Consistent marginals for a spin-(½, ½, 1) Heisenberg strip with three sites, one square and two pentagons per cell

Each cell n ∈ ℤ has spins aₙ, bₙ and cₙ of lengths ½, ½ and 1 (ħ = 1), and

H = Σₙ [aₙ·bₙ + aₙ·aₙ₊₁ + bₙ·cₙ + bₙ·cₙ₊₁ + cₙ·bₙ₊₁].

Bound the ground-state energy per cell, e, by requiring a cluster's density matrix to look translation invariant.

Gaps and percentages come from the printed, rounded numbers, unless stated otherwise.

On the consecutive sites c₁, a₂, b₂, c₂, a₃, b₃, c₃, a₄ (written c₁…a₄), sharing each term equally among its copies gives

K = (1/2) (a₂·b₂ + a₃·b₃ + a₂·a₃ + a₃·a₄ + b₂·c₂ + b₃·c₃ + c₁·b₂ + c₂·b₃) + b₂·c₃,

whose translates add up to H. The lowest sectors of K begin at −2.367 for total spin ½ (43 multiplets), −2.606 for 3/2 (59) and −2.687 for 5/2 (46). So e ≥ −2.687 (bounds are verified and rounded outwards). Averaged over translations, the true state has the same reduced density matrix (marginal) on c₁…a₃ and c₂…a₄, and minimizing ⟨K⟩ under that condition raises the bound to −2.548. To see what matters, each row below requires one more operator to have the same mean on all its copies in the cluster. Each was picked for its gain and simplicity, from up to 13 tried at that step.

operator | copies' means in the previous optimal density matrix | e ≥ | part of the full gain so far | lost if only this row is dropped (from unrounded values)
cₙ·aₙ₊₁ | 0.39, 0.01, 0.10 | −2.660 | 19% | 5%
{cₙ·cₙ₊₁, cₙ₊₁·bₙ₊₁} (anticommutator) | −1.02, −1.43 | −2.594 | 67% | 20%
(aₙ·bₙ)(cₙ·aₙ₊₁) | 0.075, 0.133 | −2.586 | 73% | 1%
aₙ·bₙ | −0.084, −0.151 | −2.582 | 76% | 18%
{bₙ₊₁·cₙ, cₙ·cₙ₊₁} (anticommutator) | −1.17, −1.34 | −2.570 | 84% | 20%
cₙ·cₙ₊₁ | 0.96, 0.87 | −2.560 | 91% | 11%
aₙ·cₙ | 0.11, 0.01 | −2.554 | 96% | 5%

The multipliers of these conditions add terms that cancel between translates. Rounded, they give the certificate

K′ = 0.84 a₂·b₂ + 0.16 a₃·b₃ + 0.5 a₂·a₃ + 0.5 a₃·a₄ + 0.5 b₂·c₂ + 0.5 b₃·c₃ + b₂·c₃ + 0.5 c₁·b₂ + 0.5 c₂·b₃ + 0.12 c₁·a₂ − 0.1 c₂·a₃ − 0.02 c₃·a₄ + 0.24 {c₁·c₂, c₂·b₂} − 0.24 {c₂·c₃, c₃·b₃} − 0.12 (a₂·b₂)(c₂·a₃) + 0.12 (a₃·b₃)(c₃·a₄) + 0.2 {b₂·c₁, c₁·c₂} − 0.2 {b₃·c₂, c₂·c₃} + 0.28 c₁·c₂ − 0.28 c₂·c₃ + 0.12 a₂·c₂ − 0.12 a₃·c₃.

The lowest sectors of K′ begin at −2.558 for total spin ½, −2.560 for 3/2 and −2.552 for 5/2. So e ≥ −2.560. The last row's −2.554 uses the multipliers before rounding, and the full −2.548 uses all the conditions, in separate certificates.

Matrix-product states of bond dimension χ give e ≤ −2.103 (χ = 2), −2.305 (χ = 4), −2.408 (χ = 8), −2.421 (χ = 16) and −2.425 (χ = 32). The best product state found has −1.802, so the correlation energy is about 0.623. The table's three lower bounds impose no condition, equal means for the terms of H, and equal marginals. The gap from the third to −2.425 is given relative to the correlation energy.

best cluster tried of each length | states | no condition | terms of H | marginals | gap | time
a₁…c₂ | 144 | −3.114 | −3.114 | −3.114 | 111% | 0.09 s
c₁…c₃ | 432 | −2.884 | −2.776 | −2.772 | 56% | 0.1 s
c₁…a₄ | 864 | −2.687 | −2.596 | −2.548 | 20% | 0.2 s
c₁…b₄ | 1728 | −2.755 | −2.596 | −2.540 | 18% | 0.6 s
c₁…c₄ | 5184 | −2.632 | −2.537 | −2.515 | 14% | 6 s

Hence −2.515 ≤ e ≤ −2.425. The lower bound comes from the marginals on c₁…c₄, by a separate certificate that is not printed. On c₁…c₄, operators outside H close 20% of the gap left at −2.537.

uncertified mean (a selection) | optimum on 8 spins | on 10 | trial state
aₙ·bₙ | −0.098 | −0.089 | −0.085
aₙ·aₙ₊₁ | −0.478 | −0.478 | −0.425
bₙ·cₙ | −0.649 | −0.637 | −0.654
bₙ·cₙ₊₁ | −0.657 | −0.656 | −0.631
cₙ·bₙ₊₁ | −0.665 | −0.655 | −0.631
cₙ·aₙ₊₁ | 0.100 | 0.088 | 0.065
{cₙ·cₙ₊₁, cₙ₊₁·bₙ₊₁} | −1.311 | −1.265 | −1.240
(aₙ·bₙ)(cₙ·aₙ₊₁) | 0.104 | 0.111 | 0.104

The optimum has entropy 3.17 bits on c₁…a₄ but 3.57 on c₁…a₃, a drop that no translation-invariant state can have. On c₁…c₄ the drop is 0.28 bits.